The curvature of the energy in N for hard-core bosons on the complete bipartite graph of 2 + 4 sites

The bonds ⟨ij⟩ are 1–3, 1–4, 1–5, 1–6, 2–3, 2–4, 2–5, 2–6. N bosons, at most one to a site, have H = Σ [V nᵢnⱼ − t(bᵢ†bⱼ + bⱼ†bᵢ)]. With E(N) the lowest eigenvalue, is G = E(N + 1) + E(N − 1) − 2E(N) positive?
  (a) N = 3; t = 1; V = 3
  (b) N = 3; t = 1; V = −4

Bounds are rounded outwards (lower ones down, upper ones up). Percentages come from the rounded numbers as printed.

(a) Take N = 2. No off-diagonal element is positive, so by Perron–Frobenius some ground state is nonnegative and has every symmetry. Up to the site permutations (3 4 5 6), (1 2) and (3 4), the amplitudes (with their weights) are ψ₁ on 110000 (1), ψ₂ on 101000 (8), ψ₃ on 001100 (6). The weight w counts the configurations that share an amplitude. H is symmetric for the squared norm Σ wψ², and ⟨H⟩ = Σ wψ(Hψ)/Σ wψ². On the amplitudes, H acts as
  (Hψ)₁ = −8ψ₂
  (Hψ)₂ = −ψ₁ + 3ψ₂ − 3ψ₃
  (Hψ)₃ = −4ψ₂
For any positive ψ, the lowest level is a weighted average of the entry-by-entry ratios Hψ/ψ, as the overlap of ψ with that nonnegative ground state shows. So the least ratio is a lower bound (Barta), while ⟨H⟩ is an upper bound. ψ = (10, 4, 5) gives Hψ = (−32, −13, −16), with ratios −3.2, −3.25, −3.2. The least gives E(2) ≥ −13/4 = −3.25, and ⟨H⟩ = (−320 − 416 − 480)/(100 + 128 + 150) = −608/189 ≤ −3.2169.

Take N = 3. The amplitudes (with their weights) are ψ₁ on 111000 (4), ψ₂ on 101100 (12), ψ₃ on 001110 (4). Now
  (Hψ)₁ = 6ψ₁ − 6ψ₂
  (Hψ)₂ = −2ψ₁ + 6ψ₂ − 2ψ₃
  (Hψ)₃ = −6ψ₂
ψ = (7, 9, 28) gives Hψ = (−12, −16, −54), with ratios of about −1.71, −1.78, −1.93. The least gives E(3) ≥ −27/14 ≥ −1.9286, and ⟨H⟩ = (−336 − 1728 − 6048)/(196 + 972 + 3136) = −507/269 ≤ −1.8847.

Take N = 4. The amplitudes (with their weights) are ψ₁ on 111100 (6), ψ₂ on 101110 (8), ψ₃ on 001111 (1). Now
  (Hψ)₁ = 12ψ₁ − 4ψ₂
  (Hψ)₂ = −3ψ₁ + 9ψ₂ − ψ₃
  (Hψ)₃ = −8ψ₂
ψ = (1, 3, 26) gives Hψ = (0, −2, −24), with ratios of about 0, −0.67, −0.92. The least gives E(4) ≥ −12/13 ≥ −0.9231, and ⟨H⟩ = (−48 − 624)/(6 + 72 + 676) = −336/377 ≤ −0.8912.

Hence G ≥ −0.9231 − 3.25 − 2·(−1.8847) = −0.4037 and G ≤ −0.8912 − 3.2169 − 2·(−1.9286) = −0.2509, a range of 45% of the uncertified numerical value −0.338. So G < 0, and N = 3 minimizes E − μN at no chemical potential μ.

(b) Take N = 2. Up to the site permutations (3 4 5 6), (1 2) and (3 4), the amplitudes (with their weights) are ψ₁ on 110000 (1), ψ₂ on 101000 (8), ψ₃ on 001100 (6). Now
  (Hψ)₁ = −8ψ₂
  (Hψ)₂ = −ψ₁ − 4ψ₂ − 3ψ₃
  (Hψ)₃ = −4ψ₂
ψ = (36, 31, 18) gives Hψ = (−248, −214, −124), with ratios of about −6.89, −6.90, −6.89. The least gives E(2) ≥ −214/31 ≥ −6.9033, and ⟨H⟩ = (−8928 − 53072 − 13392)/(1296 + 7688 + 1944) = −4712/683 ≤ −6.8989.

Take N = 3. The amplitudes (with their weights) are ψ₁ on 111000 (4), ψ₂ on 101100 (12), ψ₃ on 001110 (4). Now
  (Hψ)₁ = −8ψ₁ − 6ψ₂
  (Hψ)₂ = −2ψ₁ − 8ψ₂ − 2ψ₃
  (Hψ)₃ = −6ψ₂
ψ = (3, 2, 1) gives Hψ = (−36, −24, −12), and the ratios are all equal, so E(3) = −12.

Take N = 4. The amplitudes (with their weights) are ψ₁ on 111100 (6), ψ₂ on 101110 (8), ψ₃ on 001111 (1). Now
  (Hψ)₁ = −16ψ₁ − 4ψ₂
  (Hψ)₂ = −3ψ₁ − 12ψ₂ − ψ₃
  (Hψ)₃ = −8ψ₂
ψ = (17, 9, 4) gives Hψ = (−308, −163, −72), with ratios of about −18.12, −18.11, −18. The least gives E(4) ≥ −308/17 ≥ −18.1177, and ⟨H⟩ = (−31416 − 11736 − 288)/(1734 + 648 + 16) ≤ −18.1150.

Hence G ≥ −18.1177 − 6.9033 − 2·(−12) = −1.021 and G ≤ −18.115 − 6.8989 − 2·(−12) = −1.0139, a range of 0.70% of the numerical value −1.014. So G < 0, and N = 3 minimizes E − μN at no chemical potential μ.